The third electron miniband of a nonpolar GaN/AlGaN superlattice with ten layers in 14.5 nm

At zero in-plane momentum, an electron's envelope u(z) has H = −(d/dz) p (d/dz) + V, with p = (38.1/m) meV nm² for a relative mass m. These model layers repeat without end:

layer | material | d (nm) | V (meV) | m
1 | Al0.5Ga0.5N | 1 | 850 | 0.26
2 | GaN | 2 | 0 | 0.2
3 | Al0.5Ga0.5N | 1 | 850 | 0.26
4 | GaN | 2 | 0 | 0.2
5 | Al0.25Ga0.75N | 0.5 | 400 | 0.23
6 | GaN | 2 | 0 | 0.2
7 | Al0.25Ga0.75N | 0.5 | 400 | 0.23
8 | GaN | 2 | 0 | 0.2
9 | Al0.25Ga0.75N | 0.5 | 400 | 0.23
10 | GaN | 3 | 0 | 0.2

Enclose miniband 3 for all Bloch vectors, in meV.

All bounds are rounded outwards (lower ones down, upper ones up). Widths, gaps and percentages come from the printed bounds.

A free (Neumann) cut lets u jump, so it can only lower the levels. A hard (Dirichlet) one forces u = 0, and can only raise them. Neither leaves any dependence on the Bloch vector. Cutting all ten interfaces leaves boxes with levels V + p(jπ/d)², from j = 0 if free and j = 1 if hard. Here p ≈ 146.54, 190.50, 146.54, 190.50, 165.652, 190.50, 165.652, 190.50, 165.652, 190.50 and pπ²/d² ≈ 1446.3, 470.04, 1446.3, 470.04, 6539.7, 470.04, 6539.7, 470.04, 6539.7, 208.91. Rounded outwards, the free levels start 0, 0, 0, 0 and the hard ones 209, 471, 471, 471.

Cutting through the middles of layers 1, 3, 5, 7 and 9 leaves five wells.

between layers | lowest free levels ≥ | lowest hard levels ≤
1 and 3 | 170.4 | 224.1, 899.8
3 and 5 | 110.2 | 253.9, 1019.6
5 and 7 | 69.4, 446.4 | 290.2
7 and 9 | 69.4, 446.4 | 290.2
9 and 1 | 67.9, 323.3 | 135.7, 544.0

Sorted, these put miniband 3 in [69.4, 253.9] and miniband 4 above 110.2, which doesn't separate them.

Each level is certified by a count. A layer's solution with end values u and w gives ⟨H − E⟩ = a(u² + w²) − 2buw, where q = √(|E − V|/p), a = pq cot qd and b = pq/sin qd (hyperbolic if E < V). Adding these forms gives an exact Schur complement, a cyclic matrix in which neighbouring interfaces couple by −b (the last by +b if u is antiperiodic). So the levels below E number Σ ⌊qd/π⌋, over layers with E > V, plus that matrix's negative pivots (Wittrick–Williams).

By Floquet theory the bottom of miniband 3 is the third periodic level. At E = 158.6, with p and q unrounded in the later columns:

layer | E − V | q | qd | a | b
1 | −691.4 | 2.1721 | 2.172 | 326.68 | 73.48
2 | 158.6 | 0.9124 | 1.825 | −45.14 | 179.59
3 | −691.4 | 2.1721 | 2.172 | 326.68 | 73.48
4 | 158.6 | 0.9124 | 1.825 | −45.14 | 179.59
5 | −241.4 | 1.2072 | 0.604 | 370.59 | 312.01
6 | 158.6 | 0.9124 | 1.825 | −45.14 | 179.59
7 | −241.4 | 1.2072 | 0.604 | 370.59 | 312.01
8 | 158.6 | 0.9124 | 1.825 | −45.14 | 179.59
9 | −241.4 | 1.2072 | 0.604 | 370.59 | 312.01
10 | 158.6 | 0.9124 | 2.737 | −406.27 | 441.89

From the interface before layer 1, the diagonal is −79.59, 281.54, 281.54, 281.54, 325.45, 325.45, 325.45, 325.45, 325.45, −35.68 and the corner entry −441.89. These rounded entries have pivots −79.6, 349, 189, 253, 198, −166, 519, 138, 91.8, 23.8, of the same signs as the exact ones, so the count is 0 + 2 = 2 and the bottom is above 158.6.

The top of miniband 3 is the third antiperiodic level. At E = 162.1:

layer | E − V | q | qd | a | b
1 | −687.9 | 2.1666 | 2.167 | 325.94 | 73.71
2 | 162.1 | 0.9225 | 1.845 | −49.41 | 182.54
3 | −687.9 | 2.1666 | 2.167 | 325.94 | 73.71
4 | 162.1 | 0.9225 | 1.845 | −49.41 | 182.54
5 | −237.9 | 1.1984 | 0.599 | 370.04 | 312.28
6 | 162.1 | 0.9225 | 1.845 | −49.41 | 182.54
7 | −237.9 | 1.1984 | 0.599 | 370.04 | 312.28
8 | 162.1 | 0.9225 | 1.845 | −49.41 | 182.54
9 | −237.9 | 1.1984 | 0.599 | 370.04 | 312.28
10 | 162.1 | 0.9225 | 2.767 | −447.44 | 480.71

From the interface before layer 1, the diagonal is −121.50, 276.53, 276.53, 276.53, 320.63, 320.63, 320.63, 320.63, 320.63, −77.40 and the corner entry 480.71. These rounded entries have pivots −122, 321, 173, 245, 185, −207, 481, 118, 38.3, −58.0, of the same signs as the exact ones, so the count is 0 + 3 = 3 and the top is below 162.1.

Bisecting on the same count gives the levels for each choice of cut:

cut at | bottom ≥ | top ≤ | excess over the last row's width | time
every interface | 0 | 471 | 1.4×10⁴% | –
every barrier | 69.4 | 253.9 | 5391% | 0.7 s
middle of layer 1 only | 158.57 | 162.99 | 32% | 0.2 s on average
middle of layer 2 only | 158.54 | 162.15 | 7.4% | –
middle of layer 3 only | 157.43 | 165.46 | 139% | –
middle of layer 4 only | 154.5 | 191.9 | 1013% | –
middle of layer 5 only | 116.3 | 190.4 | 2105% | –
middle of layer 6 only | 111.3 | 162.1 | 1412% | –
middle of layer 7 only | 132.7 | 192.0 | 1665% | –
middle of layer 8 only | 152.0 | 190.5 | 1046% | –
middle of layer 9 only | 129.6 | 172.1 | 1165% | –
middle of layer 10 only | 110.7 | 192.6 | 2338% | –
no cut | 158.66 | 162.02 | – | 0.1 s

The free cut in layer 5 loses about 42 at the bottom. Adding γu² just after it and subtracting γu² just before it changes nothing in the uncut crystal, but makes the bound 144.10 at γ = −85, 158.66 at γ = −170 and 148.61 at γ = −340 meV nm. These γ are chosen from the uncut crystal's edge state, as about half, once and twice its p(du/dz)/u ≈ −169 there.

With no cut, the bottom is also at most 158.67 and the top at least 162.01, so the width lies in [3.34, 3.36]. Miniband 2 ends in [103.97, 103.98], so the gap below lies in [54.68, 54.70]. Miniband 4 starts in [192.56, 192.57], so the gap above lies in [30.54, 30.56].